Classical Heisenberg spins on the strained honeycomb lattice, with J₁, J₂, J₄ and J₄′

The infinite strained honeycomb lattice has sites (0,0), (0,2), repeated with periods (1,3) and (−1,3), with metric R² = 4x² + y². Each site has a classical unit vector S in three dimensions, and H = Σ J Sᵢ·Sⱼ, counting each pair once, with couplings labelled by symmetry class.

class | R² | example | pairs per site
1 | 4 | (0,0) to (0,2) | 1/2
2 | 5 | (1,−1) to (0,0) | 1
4 | 16 | (0,0) to (2,0) | 1
4′ | 16 | (0,−4) to (0,0) | 1/2

Bound the ground-state energy per site, E₀, for (J₁, J₂, J₄, J₄′) = (−12, −9, 1, −3), (3, 1, 1, −1), (−6, 3, 1, −1) and (3, 2, 1, 1).

Upper bounds given as decimals are rounded up. Gaps come from the printed bounds.

The Luttinger–Tisza method relaxes |S| = 1 on every site to ⟨|S|²⟩ = 1 on average. The energy is then a quadratic form in Fourier modes, so E₀ ≥ min λ(k), where λ is the lowest eigenvalue of Λ = ½ Σ J e^(ik·r), summed over the separations r from one sublattice to another. Here k·r = ux + vy, and the sublattices are those of (0,0) and (0,2). The nonzero upper entries are
Λ₁₁ = Λ₂₂ = J₄ cos 2u
Λ₁₂ = (1/2)J₁ e^(2iv) + (1/2)J₂(e^(i(u−v)) + e^(i(−u−v))) + (1/2)J₄′ e^(−4iv)

Symmetric points of the zone, with some exact eigenvalues, are:
k₁ = (0°, 0°): (2J₄ − J₁ − 2J₂ − J₄′)/2, (J₁ + 2J₂ + 2J₄ + J₄′)/2
k₂ = (0°, 60°): (2J₂ + 2J₄ − J₁ − J₄′)/2, (J₁ − 2J₂ + 2J₄ + J₄′)/2
k₃ = (90°, 30°): (J₁ − 2J₄ − J₄′)/2, (J₄′ − J₁ − 2J₄)/2

For (−12, −9, 1, −3), in terms of each class's mean C = ⟨Sᵢ·Sⱼ⟩, the energy per site is E = −6C₁ − 9C₂ + C₄ − (3/2)C₄′ ≥ −35/2. A squared sum of the spins a, b, c, … of a cluster is never negative, and averaging it over the cluster's symmetry images constrains these means. Brackets give the classes of its pairs.
On the triangle a (1,−1), b (0,0), c (2,0) [ab, ac in class 2; bc in 4], ⟨|2a − b − c|²⟩ = 6 − 8C₂ + 2C₄, so L₁ = 3 − 4C₂ + C₄ ≥ 0. So E + 31/2 = L₁ + 6(1 − C₁) + 5(1 − C₂) + (3/2)(1 − C₄′) ≥ 0.
In floating point, λ = −31/2, −1/2, −11/2 at the symmetric points. The least found is −31/2, at k₁.
Collinear spins at azimuth k·r + φ on the site at r (one φ for each sublattice), with k = (0°, 0°), φ = (0°, 0°), all at polar angle 90° (as whenever none is given), have C = (1, 1, 1, 1) and E = −31/2. So E₀ = −31/2. Relative to the size of the upper bound, the gaps were 13% (bonds) and 0 (squares).

For (3, 1, 1, −1), E = (3/2)C₁ + C₂ + C₄ − (1/2)C₄′ ≥ −4.
On the 5-site cluster a (1,−3), b (1,−1), c (0,0), d (2,0), e (1,3) [ab in 1; bc, bd in 2; ac, ad, ce, de in a further class 3, with R² = 13; cd in 4; be in 4′; ae in a further class 8, with R² = 36], ⟨|a + 2b + 2c + 2d − e|²⟩ = 14 + 4C₁ + 16C₂ + 8C₄ − 4C₄′ − 2C₈, so 7 + 2C₁ + 8C₂ + 4C₄ − 2C₄′ − C₈ ≥ 0. On a (1,−3), b (1,−1), c (0,0), d (2,0), e (1,3) [ab in 1; bc, bd in 2; ac, ad, ce, de in 3; cd in 4; be in 4′; ae in 8], ⟨|2b + 2c + 2d − a − 3e|²⟩ = 22 − 4C₁ + 16C₂ + 8C₄ − 12C₄′ − 32C₃ + 6C₈, so 11 − 2C₁ + 8C₂ + 4C₄ − 6C₄′ − 16C₃ + 3C₈ ≥ 0. On a (1,−3), b (1,−1), c (0,0), d (2,0), e (1,3) [ab in 1; bc, bd in 2; ac, ad, ce, de in 3; cd in 4; be in 4′; ae in 8], ⟨|3a + 2b + 2c + 2d + e|²⟩ = 22 + 12C₁ + 16C₂ + 8C₄ + 4C₄′ + 32C₃ + 6C₈, so 11 + 6C₁ + 8C₂ + 4C₄ + 2C₄′ + 16C₃ + 3C₈ ≥ 0. Adding these three with weights 6, 1 and 1 cancels C₃ and C₈ and leaves 64 + 16C₁ + 64C₂ + 32C₄ − 16C₄′ ≥ 0, or L₂ = 4 + C₁ + 4C₂ + 2C₄ − C₄′ ≥ 0. So E + 3 = (1/4)L₂ + (5/4)(1 + C₁) + (1/2)(1 + C₄) + (1/4)(1 − C₄′) ≥ 0.
Here λ = −1, 1, −3 at the symmetric points. The least found is −3, at k₃.
Collinear spins with k = (90°, 30°), φ = (0°, 120°) have C = (−1, 0, −1, 1) and E = −3. So E₀ = −3. The gaps were 33% (bonds) and 0 (squares). The lower bound used only ⟨|S|²⟩ = 1, so it holds for every mode. The uniform mode has eigenvalue 3, so at magnetization M, E ≥ −3 + 6M², and a field h ≥ 12, which adds −hM, saturates the spins.

For (−6, 3, 1, −1), E = −3C₁ + 3C₂ + C₄ − (1/2)C₄′ ≥ −15/2.
On the sites of L₁, L₃ = ⟨|3a + 2b + 2c|²⟩ = 17 + 24C₂ + 8C₄ ≥ 0. So E + 45/8 = (1/8)L₃ + 3(1 − C₁) + (1/2)(1 − C₄′) ≥ 0.
Here λ = 1/2, −11/2, −7/2 at the symmetric points. The least found is −45/8, at k = (41.4°, 60°).
Coplanar spins with k = (138.6°, 0°), φ = (0°, 0°) have C = (1, −0.75011107, 0.12533323, 1) and E ≤ −5.6249. So −45/8 ≤ E₀ ≤ −5.6249. The gaps were 33% (bonds) and 0.0018% (squares, at the level of rounding).

For (3, 2, 1, 1), E = (3/2)C₁ + 2C₂ + C₄ + (1/2)C₄′ ≥ −5.
On the sites of L₁, L₄ = ⟨|a + b + c|²⟩ = 3 + 4C₂ + 2C₄ ≥ 0. So E + 7/2 = (1/2)L₄ + (3/2)(1 + C₁) + (1/2)(1 + C₄′) ≥ 0.
Here λ = −3, 1, −2 at the symmetric points. The least found is −7/2, at k = (60°, 0°).
Coplanar spins with k = (60°, 0°), φ = (0°, 180°) have C = (−1, −1/2, −1/2, −1) and E = −7/2. So E₀ = −7/2. The gaps were 43% (bonds) and 0 (squares).